Three-index conditions on a few orbitals: the hydroperoxide ion (HOO⁻), (14e, 9o)

The model geometry is Cs, with these bond lengths in Å: O1–O2 1.49; O1–H 0.96. Angle: H–O1–O2 99°. H is the Coulomb Hamiltonian of 14 electrons in the 9 natural orbitals of a ¹A′ CASSCF/cc-pVDZ solution, with 2 inner orbitals (2 a′) kept full. This finite model is defined by its integrals in double precision, and its lower bounds say nothing about the continuum.

Orbitals (Cs labels; main atomic weights):
1 (a″): π(O1–O2); O1 2p 65%, O2 2p 35%
2 (a′): mixed; O2 2p 72%, O1 2s 18%
3 (a′): σ(O1–O2); O1 2s 42%, O2 2s 28%
4 (a″): π*(O1–O2); O2 2p 65%, O1 2p 34%
5 (a′): mainly s; O2 2s 62%, O1 2s 22%
6 (a′): σ(O1–H); O1 2p 64%, H 1s 31%
7 (a′): σ(O1–O2); O1 2p 55%, O2 2p 40%
8 (a′): σ*(O1–O2); O2 2p 56%, O1 2p 32%
9 (a′): σ*(O1–H); H 1s 58%, O1 2p 26%

The determinant Φ with occupations |222222200⟩ lies at −150.1378 hartree. E is H's lowest singlet eigenvalue, in millihartree (mEh) from there, and −E will be called the correlation energy. On which orbitals must T1 and T2′ be imposed to mend the DQG lower bound?

Energy bounds are rounded outwards (lower ones down, upper ones up). The gaps and percentages that follow come from the printed numbers.

⟨H⟩ is linear in the one- and two-electron density matrices (the moments), so its minimum under conditions that every state obeys is a lower bound, here certified in interval arithmetic. The minimizing moments are called the optimum. With annihilators a, occupations n = a†a and their total N, ⟨B†B⟩ ≥ 0 for any linear combination B of monomials aa (D), a†a† (Q) or a†a (G). For aaa (T1) or a†aa (T2), the three-electron terms cancel in ⟨B†B + BB†⟩ ≥ 0. T2′ is ⟨B†B + CC†⟩ ≥ 0, where C is of type a†aa and B adds single annihilators to it. The moments are spin-invariant, and obey the sum rules ⟨X(N − 14)⟩ = ⟨XS_z⟩ = 0 for X = 1 or a†a.

Full CI (302 ¹A′ functions) gives a state Ψ with the leading weights |222222200⟩ 0.954, |222222020⟩ 0.027, |222220202⟩ 0.0099, |222221111⟩ 0.0049, |222202220⟩ 0.00079, |222022220⟩ 0.00062 and occupations 2.000, 1.999, 1.999, 1.999, 1.998, 1.974, 1.940, 0.065, 0.027. Ψ proves E ≤ −78.5488 and is numerically exact, so a lower bound's gap to that is its own slack. DQG gives E ≥ −81.41 in 1.7 s, a gap of 2.8612 mEh, or 3.6% of the correlation energy.

Restricted to k orbitals, T1 and T2′ are matrices with one row for each operator, or k(2k² − k + 1) spin-adapted rows. The DQG optimum, with (uncertified) occupations 1.999, 1.999, 1.999, 1.998, 1.998, 1.972, 1.938, 0.068, 0.030, violates them by over 10⁻⁵ on 3 of the 36 pairs, 27 of the 84 triples and 86 of the 126 quadruples of orbitals. An eigenvalue is the least value of a condition's mean square over B with coefficients of norm 1. Each line below adds the conditions on one of the most violated sets to DQG, or on all sets of a size at once, as separate matrices.
orbitals | rows | lowest eigenvalue | E ≥ | DQG gap closed
{7,9} | 14 | −0.0022 | −81.35 | 2.1%
{7,8} | 14 | −0.00010 | −81.41 | 0%
{7,8,9} | 48 | −0.0025 | −81.32 | 3.1%
{6,7,9} | 48 | −0.0024 | −81.31 | 3.5%
{5,7,9} | 48 | −0.0023 | −81.33 | 2.8%
{6,7,8,9} | 116 | −0.0053 | −80.236 | 41%
{5,7,8,9} | 116 | −0.0025 | −81.30 | 3.8%
{2,7,8,9} | 116 | −0.0025 | −81.31 | 3.5%
{3,7,8,9} | 116 | −0.0025 | −81.30 | 3.8%
all pairs | 504 | – | −81.35 | 2.1%
all triples | 4032 | – | −81.22 | 6.6%

Now grow the best of those quadruples, 6 [σ(O1–H)], 7 [σ(O1–O2)], 8 [σ*(O1–O2)] and 9 [σ*(O1–H)], by adding each time the orbital that exposes the lowest eigenvalue. The DQG optimum violates T1 on the set. Take B₁ = a₉↑a₈↑a₇↓ and B₂ = a₉↓a₉↑a₆↑ (braces are anticommutators).
rounded mean of | Ψ | DQG
{B₁†, B₁} = n₇↓n₈↑n₉↑ + (1−n₇↓)(1−n₈↑)(1−n₉↑) = 1 − n₇↓ − n₈↑ − n₉↑ + n₇↓n₈↑ + n₇↓n₉↑ + n₈↑n₉↑ | 0.0013 | 0.0013
{B₂†, B₂} = n₆↑n₉↑n₉↓ + (1−n₆↑)(1−n₉↑)(1−n₉↓) | 0.0006 | 0.0005
{B₁†, B₂} = −[n₉↑ + (1−n₉↑)]a†₇↓a†₈↑a₉↓a₆↑ = −a†₇↓a†₈↑a₉↓a₆↑ | −0.0004 | −0.0019
In the last column the cross term's size exceeds the Cauchy–Schwarz limit √(0.0013×0.0005) = 0.0008. For B = B₁ + B₂, ⟨B†B + BB†⟩ = 0.0013 + 0.0005 − 2×0.0019 = −0.0020, against 0.0011 in Ψ.
The DQG optimum violates T2′ on the set. Take B₁ = a†₇↓a₉↑a₆↑ and B₂ = a†₉↓a₉↑a₈↑.
rounded mean of | Ψ | DQG
{B₁†, B₁} = n₆↑(1−n₇↓)n₉↑ + (1−n₆↑)n₇↓(1−n₉↑) = n₇↓ − n₆↑n₇↓ + n₆↑n₉↑ − n₇↓n₉↑ | 0.0002 | 0.0007
{B₂†, B₂} = n₈↑n₉↑(1−n₉↓) + (1−n₈↑)(1−n₉↑)n₉↓ | 0.0013 | 0.0006
{B₁†, B₂} = [n₉↑ + (1−n₉↑)]a†₆↑a†₉↓a₈↑a₇↓ = a†₆↑a†₉↓a₈↑a₇↓ | 0.0004 | 0.0019
In the last column the cross term's size exceeds the Cauchy–Schwarz limit √(0.0007×0.0006) = 0.0006. For B = B₁ − B₂, ⟨B†B + BB†⟩ = 0.0007 + 0.0006 − 2×0.0019 = −0.0025, against 0.0007 in Ψ. With 116 rows on {6,7,8,9} (1.8 s), E ≥ −80.236: 41% of the DQG gap is closed.

Adding orbital 1, 2, 3, 4 or 5 would expose an eigenvalue of −0.00029, −0.00077, −0.00094, −0.00017 or −0.00069, so 3 [σ(O1–O2)] is next. The previous optimum violates T2′ on the enlarged set. Take B₁ = a†₃↓a₉↑a₈↑, B₂ = a†₉↓a₈↑a₆↑, B₃ = a†₃↓a₇↑a₆↑ and B₄ = a†₆↓a₇↑a₆↑, with {B₁†, B₄} = 0.
rounded mean of | Ψ | optimum
{B₁†, B₁} = (1−n₃↓)n₈↑n₉↑ + n₃↓(1−n₈↑)(1−n₉↑) = n₃↓ − n₃↓n₈↑ − n₃↓n₉↑ + n₈↑n₉↑ | 0.955022 | 0.954452
{B₂†, B₂} = n₆↑n₈↑(1−n₉↓) + (1−n₆↑)(1−n₈↑)n₉↓ | 0.039189 | 0.038965
{B₃†, B₃} = (1−n₃↓)n₆↑n₇↑ + n₃↓(1−n₆↑)(1−n₇↑) | 0.001618 | 0.001432
{B₄†, B₄} = n₆↑(1−n₆↓)n₇↑ + (1−n₆↑)n₆↓(1−n₇↑) | 0.001379 | 0.001326
{B₁†, B₂} = −[n₈↑ + (1−n₈↑)]a†₉↑a†₉↓a₆↑a₃↓ = −a†₉↑a†₉↓a₆↑a₃↓ | −0.001297 | −0.002344
{B₁†, B₃} = [(1−n₃↓) + n₃↓]a†₈↑a†₉↑a₇↑a₆↑ = a†₈↑a†₉↑a₇↑a₆↑ | 0.024978 | 0.025091
{B₂†, B₃} = [n₆↑ + (1−n₆↑)]a†₃↓a†₈↑a₉↓a₇↑ = a†₃↓a†₈↑a₉↓a₇↑ | 0.000211 | 0.000386
{B₂†, B₄} = [n₆↑ + (1−n₆↑)]a†₆↓a†₈↑a₉↓a₇↑ = a†₆↓a†₈↑a₉↓a₇↑ | −0.006594 | −0.006611
{B₃†, B₄} = −[n₆↑n₇↑ − (1−n₆↑)(1−n₇↑)]a†₆↓a₃↓ = (1 − n₆↑ − n₇↑)a†₆↓a₃↓ | −0.000174 | −0.000541
For B = B₁ − 8B₂ − 29B₃ − 51B₄, the last column gives ⟨B†B + BB†⟩ = 0.954452 + 64×0.038965 + 841×0.001432 + 2601×0.001326 + 16×0.002344 − 58×0.025091 + 464×0.000386 − 816×0.006611 − 2958×0.000541 = −0.132074, against 1.185171 in Ψ. With 230 rows on {3,6,7,8,9} (2.1 s), E ≥ −79.864: 54% of the DQG gap is closed.

Adding orbital 1, 2, 4 or 5 would expose an eigenvalue of −0.00021, −0.00071, −0.00015 or −0.00082, so 5 [mainly s] is next. With 402 rows on {3,5,6,7,8,9} (4.0 s), E ≥ −79.485: 67% of the DQG gap is closed.

Adding orbital 1, 2 or 4 would expose an eigenvalue of −0.00013, −0.00074 or −0.00011, so 2 [mixed] is next. With 644 rows on {2,3,5,6,7,8,9} (12 s), E ≥ −78.989: 85% of the DQG gap is closed.

Adding orbital 1 or 4 would expose an eigenvalue of −0.00019 or −0.00036, so 4 [π*(O1–O2)] is next. With 968 rows on {2,3,4,5,6,7,8,9} (18 s), E ≥ −78.893: 88% of the DQG gap is closed.

Orbital 1 [π(O1–O2)] comes last. The previous optimum violates T2′ on the enlarged set. Take B₁ = a†₁↓a₉↑a₄↑ and B₂ = a†₄↓a₉↑a₁↑.
rounded mean of | Ψ | optimum
{B₁†, B₁} = (1−n₁↓)n₄↑n₉↑ + n₁↓(1−n₄↑)(1−n₉↑) = n₁↓ − n₁↓n₄↑ − n₁↓n₉↑ + n₄↑n₉↑ | 0.000683 | 0.000949
{B₂†, B₂} = n₁↑(1−n₄↓)n₉↑ + (1−n₁↑)n₄↓(1−n₉↑) | 0.000141 | 0.000159
{B₁†, B₂} = −[n₉↑ + (1−n₉↑)]a†₄↑a†₄↓a₁↓a₁↑ = −a†₄↑a†₄↓a₁↓a₁↑ | −0.000292 | −0.000406
In the last column the cross term's size exceeds the Cauchy–Schwarz limit √(0.000949×0.000159) = 0.000388. For B = B₁ + 2B₂, ⟨B†B + BB†⟩ = 0.000949 + 4×0.000159 − 4×0.000406 = −0.000039, against 0.000079 in Ψ. With 1,386 rows on {1,2,3,4,5,6,7,8,9} (29 s), E ≥ −78.6343: 97% of the DQG gap is closed, and 0.0855 mEh (0.11% of the correlation energy) is left.

Leaving one orbital out loses part of the full gain, from DQG to T1 and T2′ on all orbitals:
orbital | occupation in Ψ | E ≥ | share of the full gain lost
1 [π(O1–O2)] | 2.000 | −78.893 | 9.3%
2 [mixed] | 1.999 | −79.239 | 22%
3 [σ(O1–O2)] | 1.999 | −79.498 | 31%
4 [π*(O1–O2)] | 1.999 | −78.897 | 9.5%
5 [mainly s] | 1.998 | −79.298 | 24%
6 [σ(O1–H)] | 1.974 | −81.05 | 87%
7 [σ(O1–O2)] | 1.940 | −80.95 | 83%
8 [σ*(O1–O2)] | 0.065 | −80.95 | 83%
9 [σ*(O1–H)] | 0.027 | −81.05 | 87%

So 5 of the 9 orbitals, with 17% of the rows, bring 56% of what all 9 gain.